Two electrons in a triple well, in one dimension

Two electrons (ħ = m = 1) move in the continuum on the whole line, in the potential v(x) = −4.5 exp(−(x + 3)²) − 4 exp(−x²) − 4.5 exp(−(x − 3)²). They have the softened Coulomb repulsion w(r) = 1/√(r² + 0.0625). E is the lowest singlet, and E′ the lowest triplet.

Bounds, including those on v and orbital energies, are rounded outwards (lower ones down, upper ones up). Tabulated gaps come from the printed numbers.

Cutting the line at ±7 with Neumann conditions can only lower E, and v ≥ −0.001 outside. With one or two electrons out there, their repulsion dropped and the rest bounded as below, the energy is at least −3.200 − 0.001 = −3.201 or −2 × 0.001 = −0.002. So a lower bound for |x| < 7 holds on the whole line, up to −3.201.

Inside the cuts, orbitals 1 to 3 have energies of at least −3.200, −3.198, −2.793. Dropping w gives E ≥ −2 × 3.200 = −6.400.

A preliminary trial state gives E ≤ −6.22. Bazley's inequality w ≥ P[P(w + c)⁻¹P]⁻¹P − c holds for any projection P and shift c > 0. If P keeps the orbital products with energy under the cutoff −6.22 + c, all others stay at or above −6.22, and a finite matrix gives the bound. For the orbitals (1,1) alone, ⟨w⟩ ≈ 1.143 would become 1/0.4504 − 1.5 ≈ 0.720 at c = 1.5. The cutoff −4.72 keeps six singlets and gives −6.227. The final trial state's main configurations in the first eight orbitals have these uncertified weights.
orbitals | energy | in that matrix's lowest state | in the final trial state
(1,1) | −2 × 3.200 = −6.400 | 0.5018 | 0.5018
(2,2) | −2 × 3.198 = −6.396 | 0.4974 | 0.4974
(1,3) | −3.200 − 2.793 = −5.993 | 0.0007 | 0.0007
all others | – | 0.0001 | 0.0001

Rayleigh–Ritz with walls at ±7 gives upper bounds, and gaps are relative to w's effect, 0.173.
c | cutoff | Neumann states | lower | upper | gap | time
1.5 | −4.72 | 6 | −6.22686 | −6.22661 | 0.14% | 30 ms
3 | −3.22 | 15 | −6.2268025 | −6.2267954 | 0.0041% | 30 ms
5 | −1.22 | 38 | −6.2268015 | −6.2267996 | 0.0011% | 30 ms
So −6.2268015 ≤ E ≤ −6.2267996. Even without w, the enclosures of the orbital energies would leave a gap of 1.5×10⁻⁶. Removing one electron leaves one electron in [−3.19949, −3.19948], costing 3.0273096 to 3.0273215.

The same method encloses the other state.
state | bound without w (inside the cuts) | main orbitals and weight | lower | upper | minus E
lowest triplet | −6.398 | (1,2), over 99% | −6.2268008 | −6.2267939 | [−0.0000012, 0.0000076]

Other repulsions give:
w | E | E′ − E (≥ 0 by Lieb–Mattis)
0.1/√(r² + 0.0625) | [−6.37984, −6.37983] | [0.00002, 0.00004]
0.25/√(r² + 0.0625) | [−6.35426, −6.35425] | [0, 0.00003]
0.5/√(r² + 0.0625) | [−6.31171, −6.31170] | [0, 0.00002]
1.5/√(r² + 0.0625) | [−6.14210, −6.14209] | [0, 0.00001]